Building Bazley's bound for ¹A₁, ³A₁ and ³E in two electrons on charges 1, 1/2, 1/2 and 1/2 (regular tetrahedron, R = 3 bohr)

Two electrons move in the continuum around fixed point charges: X(1), X(2), X(3) and X(4) form a regular tetrahedron of edge R, where R = 3. In atomic units Ĥ = h₁ + h₂ + 1/r₁₂, with h = −∇²/2 − 1/r_X(1) − (1/2)/r_X(2) − (1/2)/r_X(3) − (1/2)/r_X(4). Energies omit the Coulomb energy among the centres, 3·(1/4)/3 + 3·(1/2)/3 = 0.75. The point group is C3v, with X(1) at (0, 0, 1.47), X(2) at (1.73, 0, −0.98), X(3) at (−0.87, 1.50, −0.98) and X(4) at (−0.87, −1.50, −0.98). In each of the sectors ¹A₁ (totally symmetric), ³A₁ and ³E (transforming like x), the levels are E₀ ≤ E₁ ≤ …, with each multiplet counted once. Which configurations carry the lower bound on E₀?

Bounds are rounded outwards (lower ones down, upper ones up). Gaps and percentages come from the printed numbers.

The states of h below −0.158 are counted by the eigenvalues above 1 of its Birman–Schwinger kernel. Expanding that in 1540 Sturmians, with a bound on the rest, shows that eigenvalue number 30 is at most 0.941, so there are only 29: 10×a₁ + 9×e + a₂. Gaussian orbitals |i⟩ approximate those, and 3×a₁ + 2×e more, marked °, allow for correlation. Bounds on their residuals prove h ≥ Σ eᵢ|i⟩⟨i| − 0.158(1 − P), where P projects on all 36. These are the main ones used below, with their radius about the centre of charge, their mean inverse distance from each kind of centre (which shows where they sit) and their e:

orbital | √⟨r²⟩ | ⟨1/r_X(1)⟩ | ⟨1/r_X(2)⟩ | e
1a₁ | 1.97 | 0.90 | 0.40 | −1.0385
2a₁ | 2.63 | 0.55 | 0.45 | −0.7130
1e | 3.04 | 0.35 | 0.41 | −0.5938
3a₁ | 4.70 | 0.32 | 0.24 | −0.4206
4a₁ | 4.6 | 0.28 | 0.27 | −0.3564
2e | 4.5 | 0.29 | 0.27 | −0.3522
3e | 4.9 | 0.23 | 0.25 | −0.3253
5a₁ | 6.0 | 0.24 | 0.21 | −0.3093
4e | 6.6 | 0.19 | 0.20 | −0.2835
6a₁ | 8.7 | 0.17 | 0.15 | −0.2268
11a₁° | 5.5 | 0.46 | 0.31 | −0.1030
13a₁° | 5.2 | 0.86 | 0.31 | −0.0182

Without repulsion a configuration has its bare energy, the sum of its e. A state with an electron outside P is only known to lie above −1.0385 − 0.158 = −1.1965, a ceiling on every bound from these orbitals. Bazley's projection restores part of the repulsion: by Cauchy–Schwarz, 1/r₁₂ is at least the operator that is (Q r₁₂ Q)⁻¹ on a set Q of configurations and 0 elsewhere, so that replacement lowers every level. A bound is set either by an eigenvalue of the matrix inside Q or by something left outside. Q starts from the lowest configuration. Each later step adds the lowest one outside if that holds the bound down, and otherwise the one that gains most at that step. The first few give a certificate: with their bare energies D on a diagonal and a rounded matrix M ≥ Q r₁₂ Q, completing squares in D + M⁻¹ − x leaves as many negative ones as there are eigenvalues below x. That is done with the exact M⁻¹ and shown rounded, without terms under 0.0005, and rounding M and x can leave it a little below the table's row for the same configurations. The conclusions use each table's last row, and not these short certificates.

¹A₁ has 13·14/2 (a₁⊗a₁) + 11·12/2 (e⊗e) + 1·2/2 (a₂⊗a₂) = 158 configurations. From above, 128 correlated Gaussians give −1.6094, which leaves 0.4676 to recover from bare (1a₁)².

added to Q | its bare energy | bound set by | E₀ ≥ | recovered
(1a₁)² | −1.0385 − 1.0385 = −2.0770 | 1a₁ 2a₁ | −1.7515 | 69.6%
1a₁ 2a₁ | −1.0385 − 0.7130 = −1.7515 | Q's matrix | −1.6497 | 91.4%
1a₁ 3a₁ | −1.0385 − 0.4206 = −1.4591 | Q's matrix | −1.6437 | 92.7%
(2a₁)² | −0.7130 − 0.7130 = −1.4260 | Q's matrix | −1.6399 | 93.5%
(1e)² | −0.5938 − 0.5938 = −1.1876 | Q's matrix | −1.6358 | 94.4%
1a₁ 11a₁° | −1.0385 − 0.1030 = −1.1415 | Q's matrix | −1.6334 | 94.9%
1a₁ 6a₁ | −1.0385 − 0.2268 = −1.2653 | Q's matrix | −1.6309 | 95.4%
all 158 |  | Q's matrix | −1.6219 | 97.3%

For the first three, with x = −1.646:

rows of M | rows of M⁻¹, to four decimals | diagonal of D + M⁻¹ − x
2.32  −0.47  −0.57 | 0.4593  0.0742  0.0538 | 0.0283
−0.47  2.70  0.29 | 0.0742  0.3849  −0.0155 | 0.2794
−0.57  0.29  4.47 | 0.0538  −0.0155  0.2316 | 0.4185

The quadratic form is about 0.418(v₃ + 0.128v₁ − 0.037v₂)² + 0.279(v₂ + 0.273v₁)² + 0.0006v₁². Outside Q nothing is below (2a₁)² at −1.4260, so E₀ ≥ −1.646, against the table's −1.6437.

³A₁ has 13·12/2 (a₁⊗a₁) + 11·10/2 (e⊗e) = 133 configurations. From above, 128 correlated Gaussians give −1.4487, which leaves 0.3028 to recover from bare 1a₁ 2a₁.

added to Q | its bare energy | bound set by | E₀ ≥ | recovered
1a₁ 2a₁ | −1.0385 − 0.7130 = −1.7515 | Q's matrix | −1.4681 | 93.6%
2a₁ 3a₁ | −0.7130 − 0.4206 = −1.1336 | Q's matrix | −1.4651 | 94.6%
2a₁ 4a₁ | −0.7130 − 0.3564 = −1.0694 | Q's matrix | −1.4638 | 95.0%
2a₁ 11a₁° | −0.7130 − 0.1030 = −0.8160 | Q's matrix | −1.4626 | 95.4%
2a₁ 6a₁ | −0.7130 − 0.2268 = −0.9398 | Q's matrix | −1.4613 | 95.8%
1a₁ 5a₁ | −1.0385 − 0.3093 = −1.3478 | Q's matrix | −1.4603 | 96.2%
1a₁ 13a₁° | −1.0385 − 0.0182 = −1.0567 | Q's matrix | −1.4593 | 96.5%
all 133 |  | Q's matrix | −1.4525 | 98.7%

For the first three, with x = −1.465:

rows of M | rows of M⁻¹, to four decimals | diagonal of D + M⁻¹ − x
3.53  −0.55  −0.35 | 0.2899  0.0302  0.0193 | 0.0034
−0.55  5.21  0.10 | 0.0302  0.1952  −0.0018 | 0.5266
−0.35  0.10  5.09 | 0.0193  −0.0018  0.1978 | 0.5934

The quadratic form is about 0.593(v₃ + 0.033v₁ − 0.003v₂)² + 0.527(v₂ + 0.058v₁)² + 0.0010v₁². Outside Q nothing is below 1a₁ 3a₁ at −1.4591, so E₀ ≥ −1.465, against the table's −1.4638.

³E has 13·11 (a₁⊗e) + 11·10/2 (e⊗e) + 11·1 (e⊗a₂) = 209 configurations. From above, 128 correlated Gaussians give −1.3438, which leaves 0.2885 to recover from bare 1a₁ 1e.

added to Q | its bare energy | bound set by | E₀ ≥ | recovered
1a₁ 1e | −1.0385 − 0.5938 = −1.6323 | 1a₁ 2e | −1.3907 | 83.7%
1a₁ 2e | −1.0385 − 0.3522 = −1.3907 | 1a₁ 3e | −1.3638 | 93.1%
1a₁ 3e | −1.0385 − 0.3253 = −1.3638 | Q's matrix | −1.3605 | 94.2%
1e 3a₁ | −0.5938 − 0.4206 = −1.0144 | Q's matrix | −1.3574 | 95.3%
2a₁ 2e | −0.7130 − 0.3522 = −1.0652 | Q's matrix | −1.3564 | 95.6%
1a₁ 4e | −1.0385 − 0.2835 = −1.3220 | Q's matrix | −1.3555 | 95.9%
1e 11a₁° | −0.5938 − 0.1030 = −0.6968 | Q's matrix | −1.3546 | 96.3%
all 209 |  | Q's matrix | −1.3489 | 98.2%

For the first four, with x = −1.359:

rows of M | rows of M⁻¹, to four decimals | diagonal of D + M⁻¹ − x
3.69  −0.13  −0.15  −0.59 | 0.2764  0.0086  0.0082  0.0295 | 0.0031
−0.13  4.50  −0.03  −0.09 | 0.0086  0.2226  0.0016  0.0045 | 0.1909
−0.15  −0.03  5.03  0.02 | 0.0082  0.0016  0.1991  0.0002 | 0.1943
−0.59  −0.09  0.02  5.55 | 0.0295  0.0045  0.0002  0.1834 | 0.5280

The quadratic form is about 0.528(v₄ + 0.056v₁ + 0.009v₂)² + 0.194(v₃ + 0.042v₁ + 0.008v₂)² + 0.191(v₂ + 0.044v₁)² + 0.0007v₁². Outside Q nothing is below 1a₁ 4e at −1.3220, so E₀ ≥ −1.359, against the table's −1.3574.

Taking out of the full Q every configuration with an orbital of one symmetry lowers the bounds by:

orbitals | ¹A₁ | ³A₁ | ³E
a₁ | 0.4551 (to bare (1a₁)²) | 0.2990 (to bare 1a₁ 2a₁) | 0.2834 (to bare 1a₁ 1e)
e | 0.0077 | 0.0023 | 0.2834 (to bare 1a₁ 1e)
a₂ | under 0.0001 | unused | under 0.0001

The full bounds took 27 s. In the vector that attains each (uncertified), the slack comes from the projected repulsion and from replacing h by e. Those two parts reach from the unrounded bound up to that vector's own true energy, and so need not add up to the gap to the Gaussians' upper bound. That gap is also given relative to the ionization energy (the ion's ground energy, from a separate trial function, less this level's upper bound: −1.038 + 1.609 = 0.571 for ¹A₁, −1.038 + 1.448 = 0.410 for ³A₁, −1.038 + 1.343 = 0.305 for ³E).

sector | leading weights | true − projected repulsion | ⟨h₁ + h₂⟩ − bare | gap
¹A₁ | (1a₁)² 0.865, 1a₁ 2a₁ 0.078, 1a₁ 3a₁ 0.028 | 0.4065 − 0.3900 = 0.0165 | 0.0015 | 0.0125 (2.2%)
³A₁ | 1a₁ 2a₁ 0.964, 1a₁ 4a₁ 0.011, 1a₁ 5a₁ 0.0082 | 0.2849 − 0.2815 = 0.0034 | 0.0014 | 0.0038 (0.93%)
³E | 1a₁ 1e 0.954, 1a₁ 4e 0.029 | 0.2727 − 0.2659 = 0.0068 | 0.0007 | 0.0051 (1.7%)